A donor with three different masses

The masses along x, y and z are 1, 1.25 and 2.5. In effective atomic units H = ½p_x² + 0.4p_y² + 0.2p_z² − 1/r. Enclose E, the lowest level with odd parity under x → −x, odd parity under y → −y and odd parity under z → −z, in the 3D continuum.

Bounds are rounded outwards (lower ones down, upper ones up). Gaps and percentages come from the printed numbers.

Lowering every inverse mass to 0.4 leaves a Coulomb level with n = 4, so E ≥ −1/(2·0.4·4²) ≥ −0.07813. The kinetic energy contains 0.2(p_x² + p_y² + p_z²), 0.2(p_x² + p_y²) and 0.1p_x². Each can take part of the charge, as a Coulomb problem in 3, 2 and 1 dimensions with n ≥ 4, 5/2 and 1. Shares in the ratio 6.4 : 2.5 : 0.2 give E ≥ −1/18.2 ≥ −0.05495. From above, the trial function r³ e^(−λr) with nℓ, abs(m) = 4f, 2 has ⟨H⟩ = (11/30)λ² − 0.25λ, and λ = 0.34 gives E ≤ −0.04261.

To prove E ≥ ε, show that H − ε has no negative eigenvalue. For a share t of the kinetic energy, write H − ε = [t(p² + λ²)/2 − 1/r] + W. The bracket is diagonal in the Sturmians, which are Coulomb functions with the common exponent λ and ⟨1/r⟩ = 1. Its entries are tλn − 1, with n = radial nodes + ℓ + 1, so only the first few are negative. W is a sum of squares ‖Xψ‖². Projecting each Xψ on a few Sturmians can only lower it, and leaves a finite matrix (Bazley–Fox).

Take t = 0.4, λ = 0.48 and ε = −0.04609, so that W = 0.3p_x² + 0.2p_y² + 0.00001. Drop the last term, which is positive. Let c₁ to c₅ be ψ's coefficients on (nℓ, abs(m)) = (4f, 2), (5f, 2), (6f, 2), (6h, 4), (6h, 2). The bracket is nonnegative on all others, and on these it gives
  −0.232c₁² − 0.04c₂² + 0.152c₃² + 0.152c₄² + 0.152c₅².
Projected on n ≤ 5, the term in p_x² adds
  0.1810(c₁ + (5√2/44)c₂ − (1/11)c₃ − (7√15/44)c₄ + (7√5/44)c₅)²
  + 0.09818(c₂ + (√2/3)c₃ + (√30/30)c₄ − (√10/30)c₅)²
  + 0.07200(c₃)²
  + 0.07200(c₄)²
  + 0.07200(c₅)².
The term in p_y² adds
  0.1207(c₁ + (5√2/44)c₂ − (1/11)c₃ + (7√15/44)c₄ + (7√5/44)c₅)²
  + 0.06545(c₂ + (√2/3)c₃ − (√30/30)c₄ − (√10/30)c₅)²
  + 0.04800(c₃)²
  + 0.04800(c₄)²
  + 0.04800(c₅)².
The sum has the diagonal 0.0697, 0.131, 0.311, 0.392, 0.312. Eliminating c₅ down to c₁ gives the pivots 0.312, 0.391, 0.310, 0.114, 0.0038. With no negative pivots, E ≥ −0.04609.

Now every square is projected on n ≤ N + 1 and ℓ ≤ max ℓ + 1. The upper bound is Rayleigh–Ritz's on n ≤ N, with its own λ, and both are checked in interval arithmetic.
N | max ℓ | functions | λ | t | lower | upper | gap/binding | seconds, given λ
4 | 3 | 1 | 0.45 | 0.4 | −0.0465 | −0.0425 | 0.090 | 0.07
5 | 4 | 2 | 0.45 | 0.39 | −0.0455 | −0.0426 | 0.065 | 0.07
6 | 5 | 5 | 0.45 | 0.4 | −0.044390 | −0.04418 | 0.0047 | 0.08
8 | 7 | 14 | 0.5 | 0.35 | −0.0443089 | −0.0442975 | 2.6e-4 | 0.08
10 | 9 | 30 | 0.5 | 0.35 | −0.04430514 | −0.04430416 | 2.2e-5 | 0.08
13 | 12 | 70 | 0.6 | 0.24 | −0.044304604 | −0.044304542 | 1.4e-6 | 0.1
17 | 13 | 154 | 0.6 | 0.24 | −0.0443045734 | −0.0443045715 | 4.3e-8 | 0.2
λ and t are only roughly tuned in each row, so a row can do worse than an earlier bound. The binding energy obeys 0.0443045715 ≤ −E ≤ 0.0443045734, and relative gaps use its lower end. The earlier lower bounds fall short of the best upper one by 76% (heaviest mass), 24% (split charge) and 4.0% (the worked projection).

At N = 10 and ε = −0.04430514, W = 0.325p_x² + 0.225p_y² + 0.025p_z² + 0.00055514. Without the term in p_x², the bound is −0.064; without p_y², the bound is −0.058; without p_z², the bound is −0.0459.

Keeping only the lowest angular momenta, at N = 10 and the same λ, with t searched afresh:
max ℓ | its weight in ψ at N = 17 (uncertified) | lower | upper
3 | 0.9459 | −0.0457 | −0.0426
5 | 0.0520 | −0.044359 | −0.04419
7 | 0.0020 | −0.0443070 | −0.0442992

The best Ritz function's moments (uncertified), with the first trial's in brackets, are ⟨1/r⟩ ≈ 0.0886 (0.0850), ⟨x²⟩ ≈ 73.9 (64.9), ⟨y²⟩ ≈ 64.4 (64.9), ⟨z²⟩ ≈ 42.2 (64.9), ⟨p_x²⟩ ≈ 0.0341 (0.0385), ⟨p_y²⟩ ≈ 0.0390 (0.0385) and ⟨p_z²⟩ ≈ 0.0582 (0.0385).

Other levels, bounded the same way:
sector | level | lower | upper | level − E ≥ | ≤
even in x, even in y, even in z | 1 | −0.715848 | −0.715748 | −0.671544 | −0.671443
even in x, even in y, odd in z | 1 | −0.219996 | −0.219994 | −0.175692 | −0.175689
even in x, odd in y, even in z | 1 | −0.168795 | −0.168793 | −0.124491 | −0.124488

Varying the mass along z:
mass along z | binding at least | at most
0.75 | 0.030307 | 0.030308
1.75 | 0.040125 | 0.040127
2.5 | 0.044304 | 0.044305
3.5 | 0.048183 | 0.048184